The spectral gap from a supersymmetric partner

(a) On the line let W = x³/2 + 3x² + 3x/2 and H₋ = −d²/dx² + W² − W′. Bound the gap Δ above its ground state.
(b) As in (a), with W = 3x³/2 + 3x² + 3x/2.
(c) As in (a), with W = 2x³ + 3x² + 3x/2.

Bounds are rounded outwards (lower ones down, upper ones up). Percentages come from the rounded numbers as printed.

(a) With Q = d/dx + W, H₋ = Q†Q annihilates the normalizable exp(−∫W). QQ† has the same spectrum without that zero, so Δ is the lowest level of H = QQ† = −d²/dx² + V, with V = W² + W′. Here V = x⁶/4 + 3x⁵ + 21x⁴/2 + 9x³ + 15x²/4 + 6x + 3/2.

The Bakry–Émery bound Δ ≥ inf 2W′ says nothing, as 2W′ = 3x² + 12x + 3 gets down to about −9.0.

For real w(x), integrating ‖ψ′ + wψ‖² by parts gives H = A†A + U, with A = d/dx + w and U = V + w′ − w². As A†A ≥ 0, Δ ≥ inf U, and a number lies under U if the difference can be written with no negative term.

With w = kx³ + bx² + a, U = (1/4 − k²)x⁶ + (3 − 2bk)x⁵ + (21/2 − b²)x⁴ + (9 − 2ak)x³ + (−2ab + 3k + 15/4)x² + (2b + 6)x + 3/2 − a², and inf U is largest near a = 0.945, b = −2.15 and k = −0.384. For w = −2x³/5 − 11x²/5 + 29/30,
  w′ = −6x²/5 − 22x/5 and w² = 4x⁶/25 + 44x⁵/25 + 121x⁴/25 − 58x³/75 − 319x²/75 + 841/900
  U = 9x⁶/100 + 31x⁵/25 + 283x⁴/50 + 733x³/75 + 2041x²/300 + 8x/5 + 509/900
  U − 2/5 = (x + 1/6)²[(9/100)(x² + 121x/18 + 79/12)² + (1/450)(x + 81/16)² + 7397/345600] + (1/64)(x + 671/405)² + 1991/164025 ≥ 0
so Δ ≥ 2/5 = 0.4.

No orthogonality is needed for an upper bound on the partner. Take ψ = φ = e^(−3(x + 2/3)²/2), so that ψ′/φ = −3x − 2. Averaging over the normalized φ², x is Gaussian with mean −2/3 and variance 1/6, so ⟨x⟩ = −2/3, ⟨x²⟩ = 11/18, ⟨x³⟩ = −17/27, ⟨x⁴⟩ = 235/324, ⟨x⁵⟩ = −439/486 and ⟨x⁶⟩ = 7037/5832. Then
  kinetic = ⟨9x² + 12x + 4⟩ = 11/2 − 8 + 4 = 3/2
  potential = ⟨x⁶/4 + 3x⁵ + 21x⁴/2 + 9x³ + 15x²/4 + 6x + 3/2⟩ = 7037/23328 − 439/162 + 1645/216 − 17/3 + 55/24 − 4 + 3/2 = −15571/23328
and Δ ≤ 3/2 − 15571/23328 = 19421/23328 < 0.833.

So 0.400 ≤ Δ ≤ 0.833, a gap of 55% of Δ itself. Numerically (uncertified) Δ ≈ 0.7886. On the same scale the lower bound misses it by 49%, and the upper by 5.6%.

(b) Here V = 9x⁶/4 + 9x⁵ + 27x⁴/2 + 9x³ + 27x²/4 + 6x + 3/2.

The Bakry–Émery bound Δ ≥ inf 2W′ says nothing, as 2W′ = 9x² + 12x + 3 gets down to about −1.0.

With w = ax², U = 9x⁶/4 + 9x⁵ + (27/2 − a²)x⁴ + 9x³ + 27x²/4 + (2a + 6)x + 3/2, and inf U is largest near a = −1.02. For w = −x²,
  w′ = −2x and w² = x⁴
  U = 9x⁶/4 + 9x⁵ + 25x⁴/2 + 9x³ + 27x²/4 + 4x + 3/2
  U − 9/16 = (x + 1/2)²[(x + 5/3)²[(9/4)(x − 1/6)² + 3/8] + (x + 11/8)² + 47/576] + (9/64)(x + 1)² ≥ 0
so Δ ≥ 9/16 > 0.562.

With w = bx + a, U = 9x⁶/4 + 9x⁵ + 27x⁴/2 + 9x³ + (27/4 − b²)x² + (6 − 2ab)x − a² + b + 3/2, and inf U is largest near a = 1.41 and b = 2.12. For w = 21x/10 + 7/5,
  w′ = 21/10 and w² = 441x²/100 + 147x/25 + 49/25
  U = 9x⁶/4 + 9x⁵ + 27x⁴/2 + 9x³ + 117x²/50 + 3x/25 + 41/25
  U − 8/5 = (9/100)(x + 2/3)² + (9/4)x²(x + 1)²(x + 1)² ≥ 0
so Δ ≥ 8/5 = 1.6.

Take ψ = φ = e^(−5(x + 2/3)²/4), so that ψ′/φ = −5x/2 − 5/3. Averaging over the normalized φ², x is Gaussian with mean −2/3 and variance 1/5, so ⟨x⟩ = −2/3, ⟨x²⟩ = 29/45, ⟨x³⟩ = −94/135, ⟨x⁴⟩ = 1723/2025, ⟨x⁵⟩ = −1366/1215 and ⟨x⁶⟩ = 29167/18225. Then
  kinetic = ⟨25x²/4 + 25x/3 + 25/9⟩ = 145/36 − 50/9 + 25/9 = 5/4
  potential = ⟨9x⁶/4 + 9x⁵ + 27x⁴/2 + 9x³ + 27x²/4 + 6x + 3/2⟩ = 29167/8100 − 1366/135 + 1723/150 − 94/15 + 87/20 − 4 + 3/2 = 2237/4050
and Δ ≤ 5/4 + 2237/4050 = 14599/8100 < 1.803.

So 1.600 ≤ Δ ≤ 1.803, a gap of 11% of Δ itself. Numerically (uncertified) Δ ≈ 1.7757. On the same scale the lower bounds 0.562 and 1.600 miss it by 68% and 9.9%, and the upper by 1.5%.

(c) Here V = 4x⁶ + 12x⁵ + 15x⁴ + 9x³ + 33x²/4 + 6x + 3/2.

The Bakry–Émery bound Δ ≥ inf 2W′ says nothing, as 2W′ = 12x² + 12x + 3 gets down to 0.

With w = ax², U = 4x⁶ + 12x⁵ + (15 − a²)x⁴ + 9x³ + 33x²/4 + (2a + 6)x + 3/2, and inf U is largest near a = −1.71. For w = −3x²/2,
  w′ = −3x and w² = 9x⁴/4
  U = 4x⁶ + 12x⁵ + 51x⁴/4 + 9x³ + 33x²/4 + 3x + 3/2
  U − 9/8 = 4x⁴(x + 3/2)² + (x + 1/3)²[(15/4)(x + 13/15)² + 31/60] + (1/6)(x + 1/6)² ≥ 0
so Δ ≥ 9/8 = 1.125.

With w = bx + a, U = 4x⁶ + 12x⁵ + 15x⁴ + 9x³ + (33/4 − b²)x² + (6 − 2ab)x − a² + b + 3/2, and inf U is largest near a = 1.23 and b = 2.54. For w = 49x/20 + 6/5,
  w′ = 49/20 and w² = 2401x²/400 + 147x/25 + 36/25
  U = 4x⁶ + 12x⁵ + 15x⁴ + 9x³ + 899x²/400 + 3x/25 + 251/100
  U − 62/25 = (3/25)(x + 1/2)² + x²(x + 3/4)²[4(x + 3/4)² + 3/2] + 29x²/1600 ≥ 0
so Δ ≥ 62/25 = 2.48.

Take ψ = φ = e^(−3(x + 1/2)²/2), so that ψ′/φ = −3x − 3/2. Averaging over the normalized φ², x is Gaussian with mean −1/2 and variance 1/6, so ⟨x⟩ = −1/2, ⟨x²⟩ = 5/12, ⟨x³⟩ = −3/8, ⟨x⁴⟩ = 19/48, ⟨x⁵⟩ = −43/96 and ⟨x⁶⟩ = 319/576. Then
  kinetic = ⟨9x² + 9x + 9/4⟩ = 15/4 − 9/2 + 9/4 = 3/2
  potential = ⟨4x⁶ + 12x⁵ + 15x⁴ + 9x³ + 33x²/4 + 6x + 3/2⟩ = 319/144 − 43/8 + 95/16 − 27/8 + 55/16 − 3 + 3/2 = 193/144
and Δ ≤ 3/2 + 193/144 = 409/144 < 2.841.

So 2.480 ≤ Δ ≤ 2.841, a gap of 13% of Δ itself. Numerically (uncertified) Δ ≈ 2.7939. On the same scale the lower bounds 1.125 and 2.480 miss it by 60% and 11%, and the upper by 1.7%.